Barta's bound for the Heisenberg model on an 18-site fragment of the honeycomb lattice

For 18 spins 1/2, H = Σ Sᵢ·Sⱼ over 21 bonds: 1–2, 1–5, 2–6, 3–7, 4–5, 4–8, 5–9, 6–7, 6–10, 7–11, 8–12, 9–10, 9–13, 10–14, 11–15, 12–13, 13–16, 14–15, 14–17, 15–18, 16–17. Bound the lowest energy E with total Sᶻ = 1, and the step from E to the lowest energy with Sᶻ = 2.

Bounds are rounded outwards (lower ones down, upper ones up) unless marked “about”. Errors and the step's range come from the printed bounds.

Rotating the sublattice {2,5,7,8,10,13,15,17} by π about z (Marshall) makes every exchange element −1/2, so E ≥ min Hψ/ψ for any ψ > 0 on the 43,758 configurations with 8 spins down. By Lieb–Mattis the ground state has spin (10 − 8)/2 = 1, so E is its energy. If a counts antiparallel bonds, ψ = 1 has Hψ/ψ = 5.25 − a. As a is at most 21 and averages 21×2×8×10/(18×17) = 560/51, −15.75 ≤ E ≤ −5.730.

Take ψ = tᵃ with t = 1.39. Exchanging an antiparallel bond's spins adds −½t^(the change in a) to the diagonal energy. The worst configuration at each a:
a | configurations | down spins of the worst | Hψ/ψ
21 | 1 | {2,5,7,8,10,13,15,17} | −5.25 − ½(6t⁻² + 8t⁻³ + 7t⁻⁴) ≥ −9.230
19 | 7 | {2,5,7,8,10,13,15,16} | −4.25 − ½(t² + t⁻¹ + 8t⁻² + 5t⁻³ + 4t⁻⁴) ≥ −9.113
18 | 53 | {2,5,7,8,10,13,14,15} | −3.75 − ½(t³ + 1 + 2t⁻¹ + 6t⁻² + 5t⁻³ + 3t⁻⁴) ≥ −9.198
17 | 179 | {2,5,7,8,9,13,15,17} | −3.25 − ½(t⁴ + 6t⁻¹ + 8t⁻² + 2t⁻³) ≥ −9.718
16 | 571 | {2,5,7,8,9,13,14,15} | −2.75 − ½(t² + 2t + 2 + 5t⁻¹ + 5t⁻² + t⁻³) ≥ −9.385
15 | 1539 | {2,3,5,8,13,14,15,17} | −2.25 − ½(t⁴ + t² + 2t + 2 + 5t⁻² + 4t⁻³) ≥ −9.512
14 | 3202 | {2,4,6,7,12,13,15,17} | −1.75 − ½(t⁴ + 2t² + t + 2 + 3t⁻¹ + 4t⁻² + t⁻³) ≥ −9.545
13 | 5315 | {1,2,3,8,9,13,14,15} | −1.25 − ½(t³ + t² + 4t + 5 + t⁻¹ + t⁻²) ≥ −9.458
12 | 7066 | {1,3,8,9,10,13,14,15} | −0.75 − ½(t⁴ + t³ + 2t² + 2t + 3 + 2t⁻¹ + t⁻²) ≥ −9.760
11 | 7591 | {1,8,9,10,11,13,14,15} | −0.25 − ½(t⁴ + 2t³ + 2t² + t + 2 + 2t⁻¹ + t⁻²) ≥ −9.408
10 | 6988 | {2,4,6,8,10,14,15,16} | 0.25 − ½(2t⁴ + t³ + 2t² + 3t + 1 + t⁻²) ≥ −9.602
9 | 5473 | {1,2,3,8,12,14,15,17} | 0.75 − ½(t⁴ + 3t³ + 3t² + t + 1) ≥ −9.239
8 | 3372 | {1,2,8,11,12,14,15,17} | 1.25 − ½(t⁴ + 4t³ + 3t²) ≥ −8.886
7 | 1601 | {1,2,6,8,10,12,14,17} | 1.75 − ½(3t⁴ + 2t³ + 2t²) ≥ −8.468
6 | 609 | {3…10} | 2.25 − ½(2t⁴ + 3t³ + t²) ≥ −6.478
5 | 160 | {1,2,5,6,9,10,14,17} | 2.75 − ½(3t⁴ + t³ + t²) ≥ −5.159
4 | 25 | {1,2,4,5,6,8,9,10} | 3.25 − ½(3t⁴ + t²) ≥ −3.316
3 | 6 | {1,2,3,6,7,11,15,18} | 3.75 − ½(2t⁴ + t³) ≥ −1.326
So E ≥ −9.760.

For comparison, H is the sum of the stars of 2 and 3 bonds around {2,5,7,8,10,13,15,17}, with the minima −(2 + 2)/4 and −(3 + 2)/4, so E ≥ −3×1 − 5×1.25 = −9.25.

The eigenvector certifies −8.42061 ≤ E ≤ −8.42060. Barta's and Rayleigh's bounds, each optimized, with parameters counted after symmetry and errors relative to that upper end:
  tᵃ (1 parameter): −9.718 (15%) and −7.930 (5.8%)
  a factor per bond and site (21 parameters, 0.4 s): −9.094 (8.0%) and −8.111 (3.7%)
  + pairs at distance 2 (39 parameters, 0.6 s): −8.986 (6.7%) and −8.261 (1.9%)
  + all pairs (82 parameters, 4 s): −8.773 (4.2%) and −8.345 (0.90%)
Rayleigh's best t is about 1.565, and at its unrounded value Barta's bound is about −13.5.

With 7 spins down, such functions give [−8.211, −7.773]. So by them alone the step lies between −8.211 + 8.345 = 0.134 and −7.773 + 8.773 = 1. That sector's eigenvector certifies [−7.81682, −7.81681], and the two eigenvectors narrow the difference to [0.60378, 0.6038].